A donor in a parabolic dot

The confinement has ω_x = 0.25, ω_y = 0.25 and ω_z = 1. In effective atomic units and without spin, H = ½p² + 0.03125x² + 0.03125y² + ½z² − 1/r. Enclose E, the lowest level with L_z = m = 1 and odd parity under z → −z, in the 3D continuum.

Bounds, including intermediate ones, are rounded outwards (lower ones down, upper ones up). Gaps and percentages come from the printed numbers.

Expanded, H = H₀ − 1/r with H₀ = ½p² + 0.03125ρ² + ½z², where ρ² = x² + y². Its transverse frequency is 0.25. Its spectrum in the sector starts at E₀ = 2·0.25 + 1.5·1 = 2.

Dropping the harmonic terms leaves the Coulomb level n = 3, so E ≥ −1/18. The tangent 0.03125ρ² ≥ 0.2384 − 0.455/ρ² turns |m| = 1 into 0.3 and n into 2.3, so dropping the well in z, E ≥ 0.1438. Giving 0.11p² to the attraction puts its level n = 3 at −(1/18)/0.22. Then H₀ − 0.11p² starts at 2·√0.78 ≥ 1.7663. Together, E ≥ 1.5137. From above, the trial function r² e^(−λr) with nℓ = 3d has ⟨H⟩ = 0.5λ² − (1/3)λ + 3.25/λ², and λ = 1.7 gives E ≤ 2.0030.

To prove E ≥ ε, show that H − ε has no negative eigenvalue. For a share t of the kinetic energy, write H − ε = [t(p² + λ²)/2 − 1/r] + W. The bracket is diagonal in the Sturmians, which are Coulomb functions with the common exponent λ and ⟨1/r⟩ = 1. Its entries are tλn − 1, with n = radial nodes + ℓ + 1, so only the first few are negative. If W ≥ 0, then W ≥ WP(PWP)⁻¹PW for any projector P (Aronszajn), and with P on a few Sturmians that leaves a finite matrix. For one function φ, with w = ⟨s, Wφ⟩ on each Sturmian s, the determinant changes sign, so that one negative eigenvalue is lifted, if ⟨φ, Wφ⟩ + Σw²/(tλn − 1) < 0. Sturmians left out of a table have w = 0.

Take t = 0.145, λ = 2 and ε = 1.559. Then H₀ − 0.0725p² starts at 2·√0.855 ≥ 1.8493. That is at least ε + tλ²/2 = 1.849, so W ≥ 0. For the single Sturmian φ with nℓ = 3d,
  Wφ = [5.13/r − 3.559 + 0.03125ρ² + ½z²]φ.
The table has each operator's element between s and φ at λ = 1. By scaling, w is their sum with the weights −3.559/2 = −1.7795, 0.03125/2³ ≈ 0.0039063 and 0.5/2³ = 0.0625, plus 5.13 for s = φ.
s (nℓ) | overlap | ρ² | z² | w | tλn − 1 | w²/(tλn − 1)
3d | 3 | 24 | 18 | 1.010 | −0.13 | −7.847
4d | −√6/2 | −12√6 | −9√6 | 0.6868 | 0.16 | 2.948
5d | 0 | 24√21/7 | 18√21/7 | 0.7979 | 0.45 | 1.415
5g | 0 | −30√14/7 | 30√14/7 | 0.9396 | 0.45 | 1.962
6d | 0 | −6√14/7 | −9√14/14 | −0.1629 | 0.74 | 0.03586
6g | 0 | 6√35/7 | −6√35/7 | −0.2971 | 0.74 | 0.1193
The last column and ⟨φ, Wφ⟩ = 1.010 add up to −0.36 < 0. That lifts the bracket's only negative entry, so E ≥ 1.559.

Now P takes all Sturmians with n ≤ N. The upper bound is Rayleigh–Ritz's in the same shells, with its own λ, and both are checked in interval arithmetic.
N | functions | λ | t | lower | upper | gap/binding | seconds, given λ
3 | 1 | 1.9 | 0.153 | 1.560 | 2.01 | 1.1 | 0.009
4 | 2 | 2.5 | 0.105 | 1.563 | 1.91 | 0.86 | 0.009
5 | 4 | 2.1 | 0.128 | 1.585 | 1.688 | 0.26 | 0.01
7 | 9 | 2.1 | 0.1257 | 1.5925 | 1.617 | 0.061 | 0.01
9 | 16 | 2.5 | 0.0974 | 1.59558 | 1.6008 | 0.013 | 0.01
12 | 30 | 2.5 | 0.09728 | 1.596231 | 1.59682 | 0.0015 | 0.02
16 | 56 | 2.5 | 0.09726 | 1.5962874 | 1.596310 | 5.6e-5 | 0.03
22 | 110 | 2.5 | 0.09726 | 1.5962946 | 1.59629591 | 3.2e-6 | 0.06
30 | 210 | 4 | 0.044 | 1.59629586747 | 1.59629586778 | 7.7e-10 | 0.06
The binding energy obeys 0.40370413222 ≤ E₀ − E ≤ 0.40370413253, and relative gaps use its lower end. The earlier lower bounds fall short of the best upper one by 409% (free atom), 360% (tangent), 20% (shared kinetic energy) and 9.2% (one-function projection).

Keeping only the lowest angular momenta, at N = 16 and the same λ, with t searched afresh:
max ℓ | its weight in ψ at N = 30 (uncertified) | lower | upper
2 | 0.7771 | 1.572 | 1.88
4 | 0.1860 | 1.5923 | 1.661
6 | 0.0315 | 1.5957 | 1.611
8 | 0.0046 | 1.59621 | 1.5991
10 | 6.4e-4 | 1.596275 | 1.59678

The best Ritz function's moments (uncertified), with the first trial's in brackets, are ⟨1/r⟩ ≈ 0.433 (0.567), ⟨ρ²⟩ ≈ 5.90 (2.77) and ⟨z²⟩ ≈ 1.44 (2.08).

Varying a factor on the confining frequencies:
factor | E₀ | binding at least | at most
0.3 | 0.6 | 0.23460 | 0.23461
0.7 | 1.4 | 0.34252 | 0.34253
1 | 2 | 0.40370 | 0.40371
1.4 | 2.8 | 0.47240 | 0.47241

The sector's lowest level of H + gρ² is concave in g, and its slope is the mean ⟨ρ²⟩. So the chords between lower bounds at ±g and E ≤ 1.59629586778 enclose that mean.
g | lower at g | lower at −g | mean ≥ | ≤
0.009 | 1.64685240018 | 1.53985015437 | 5.61 | 6.28
0.0009 | 1.60158138671 | 1.59095259186 | 5.872 | 5.937
0.00009 | 1.59682698380 | 1.59576417368 | 5.9012 | 5.9078